The mean radius and contact density of an electron screened by a frozen 1s cloud, for l = 0

One particle moves in the 3D continuum with H = −½∇² + V, where V = −5/r + (−1/r − 11/2) exp(−11r). Its lowest state with angular momentum l = 0 is ψ, with energy E₀. Enclose the mean radius ⟨r⟩ and the contact density 2π|ψ(0)|², using trial functions that are exp(−κr) times a polynomial of n terms. Bounds are rounded outwards. Widths are taken from the printed bounds; other table entries, intermediate steps and diagnostics use unrounded values.

The bound τ is rounded up, except where it multiplies another number. The table's energies E and the margin after “within” are rounded up too.

The cloud's potential is positive, so V ≥ −6/r, and the second l = 0 level is at least that Coulomb problem's, β = −9/2.

Take the radial trial function φ = g = exp(−6r). Averages over the density g²r² are [rᵏ exp(−μr)] = 864(k + 2)!/(12 + μ)^(k + 3). Hφ = hg, with h = 1/r − 18 + (−1/r − 11/2) exp(−11r). So E = [h] = 6 − 18 − 864/529 − 9504/12167 = −175380/12167 ≈ −14.414, and [h²] ≈ 208.785, which before rounding leaves the variance σ² ≈ 1.0102. By Temple and Eckart, φ's angle to ψ has tan θ ≤ τ = σ/(β − E) = 1.0051/9.9144 ≈ 0.1014.

A small angle alone does not bound an unbounded A. But expanding ⟨ψ|A|φ⟩ about either state shows that their means differ by at most τ(Δ + Δ_ψ), where Δ and Δ_ψ are the standard deviations of A in φ and ψ. For A = r, φ has ⟨A⟩ = 1/4 = 0.25 and ⟨A²⟩ = 1/12, so Δ = 0.1443. The gap limits ψ's spread: Aψ's excited part has the energy ½⟨A′²⟩, so Δ_ψ² ≤ ⟨A′²⟩/(2(β − E)) ≤ 0.2246². So ⟨A⟩ ≤ 0.2500 + 0.1014×(0.1443 + 0.2246) ≈ 0.288. From below, A ≥ 0 is enough (Weinhold): ⟨A⟩ ≥ ⟨ψ|A|φ⟩²/0.2500 ≥ (0.2500 − 0.1014×0.1443)²/(0.2500(1 + τ²)) ≈ 0.2193.

Schwinger's identity gives 2π|ψ(0)|² = ⟨V′⟩, so take A = V′ = 5/r² + (1/r² + 11/r + 121/2) exp(−11r), which lies between 0 and 6/r² ≤ 48T by Hardy's inequality. For l = 0, the kinetic energy T obeys T/2 − 6/r ≥ −36, so T ≤ 2(H + 36). The error δ = φ − ψ cos θ has ‖δ‖² ≤ τ²/(1 + τ²) = 0.0102 and, by Temple, ⟨δ|H − E₀|δ⟩ = E − E₀ ≤ σ²/(β − E) = 0.102. So ⟨δ|T|δ⟩ ≤ 2(0.102 + 0.0102×21.59) ≈ 0.65. In φ, ⟨A⟩ = 5160312/12167 ≈ 424.1, and since √⟨A⟩ is a norm, cos θ √⟨A⟩ in ψ is within 5.56 of 20.59. That gives [226, 691] for 2π|ψ(0)|².

Each row takes the round κ with the least τ, in a range set by a numerical estimate of ⟨r⟩, with round coefficients up to n = 2 and Ritz vectors beyond, all evaluated in exact rationals. The times leave out the search:
n | κ | ms | E | σ | τ | ⟨r⟩ in φ | in ψ | ⟨V′⟩ in φ | in ψ
1 | 6 | 0.6 | −14.4143 | 1.01 | 0.102 | 0.2500 | [0.219, 0.288] | 424.1 | [226, 691]
2 | 6 | 0.8 | −14.4371 | 0.774 | 0.0779 | 0.2541 | [0.230, 0.283] | 410.2 | [255, 606]
3 | 13/2 | 2 | −14.4628 | 0.0319 | 0.00320 | 0.2661 | [0.2651, 0.2674] | 387.7 | [380, 395]
4 | no smaller τ found | – | – | – | – | – | – | – | –
6 | 8 | 5 | −14.4628 | 0.0133 | 0.00134 | 0.26617 | [0.26575, 0.26669] | 387.8 | [384.8, 390.7]
8 | 17/2 | 10 | −14.4628 | 0.00252 | 0.000253 | 0.26618 | [0.26609, 0.26628] | 387.8 | [387.2, 388.4]
12 | 9 | 18 | −14.4628 | 4.46×10⁻⁵ | 4.48×10⁻⁶ | 0.2661767 | [0.2661752, 0.2661784] | 387.769 | [387.759, 387.780]

The last intervals are 0.0012% and 0.0054% of their middles wide. Finite differences (uncertified) give ⟨r⟩ = 0.2662 and 2π|ψ(0)|² = 387.8, and the rest of the spectrum from −3.32, so β keeps 89% of the gap. The worked φ's true tan θ is 0.055, against 0.11. For ⟨r⟩, the true Δ_ψ is 0.156, against the last row's bound of 0.225. The worked φ's own value at the origin would give 432.0, and its ⟨V′⟩ is 424.1.